Glauber dynamics of the Ising antiferromagnet in a field on the square lattice

Every site of the square lattice (each site has 4 neighbours) has a spin + or −. A configuration's weight has a factor 1/2 per bond with equal spins and 2 per +. At rate 1 each site is redrawn given the rest. Bound the generator's least nonzero decay rate Δ, for all large periodic systems whose sides are multiples of 6 cells.

All bounds and ranges are rounded outwards (lower limits down, upper ones up).

Dobrushin's bound. A one-site difference between two coupled copies heals at rate 1. It spreads to a neighbour no faster than its influence, the total variation by which it changes that neighbour's law. So Δ ≥ 1 − Σ influence. Throughout, outside neighbours are treated as independent, even if shared or adjacent, which only adds cases. A site's law, as one neighbour (the partner) changes, with one row for each value of its odds:
other neighbours | odds +:− without the partner | P(+) if the partner is +, − | influence
+++ | 1:4 | 1/9, 1/3 | 2/9
++− | 1:1 | 1/3, 2/3 | 1/3
+−− | 4:1 | 2/3, 8/9 | 2/9
−−− | 16:1 | 8/9, 32/33 | 8/99
Here 1 − (4·1/3) is −1/3, so it fails.

Pairs. Minus the generator is a sum H of projectors hₓ = 1 − (conditional average over site x), which commute unless adjacent, so H² ≥ H + Σ{h,h′} over bonds. Also {h,h′} ≥ −c(h + h′), with c the two sites' maximal correlation given the rest. The largest distinct values:
their odds without each other | joint weights | c²
1:1, 1:1 | [[1,2], [2,1]] | 3²/(3·3·3·3) = 1/9
So the largest c equals the largest influence, and this gains nothing on Dobrushin.

Clusters. A semidefinite program shares the products in H² among the bonds and the connected sets of k sites, so that each set's Σb{h,h′} + Σah is ≥ 0 for every boundary. Then Δ ≥ 1 − Σa, summed over the sets that contain a site.
k | shapes | boundary cases | Δ ≥ (each a constant) | Δ ≥ (each a depends on the neighbours) | unknowns in the latter | seconds
2 | 1 | 10 | fails (≈ −0.33) | fails (≈ −0.13) | 8 | 0.02
3 | 1 | 40 | fails (≈ −0.21) | fails (≈ −0.078) | 27 | 0.08
4 | 3 | 149 | fails (≈ −0.14) | fails (≈ −0.052) | 61 | 1
5 | 4 | 663 | fails (≈ −0.12) | fails (≈ −0.036) | 153 | 35

Upper bound. Δ ≤ ⟨H²⟩/⟨H⟩ for any test function. Take Σεₓuₓ, with u = 1, −1 on +, − and ε alternating in sign. With dₓ = hₓuₓ, the ratio is 1 + 2Σ_bonds Re(ε*ε′)⟨dd′⟩/Σ_sites |ε|²⟨d²⟩. Each average lies between its extremes over all boundary conditions of a surrounding patch:
patch | ⟨d²⟩ | ⟨dd′⟩ | Δ ≤
8 sites (0.01 s) | 0.311 to 0.752 | 0.074 to 0.226 | 0.607
10 sites (0.01 s) | 0.327 to 0.715 | 0.079 to 0.205 | 0.559
14 sites (0.02 s) | 0.347 to 0.695 | 0.089 to 0.183 | 0.488
20 sites (0.6 s) | 0.398 to 0.663 | 0.096 to 0.172 | 0.421
Per cell, the last is 1 + (−4·0.096)/(0.663). So Δ ≤ 0.421, and none of these lower bounds is positive.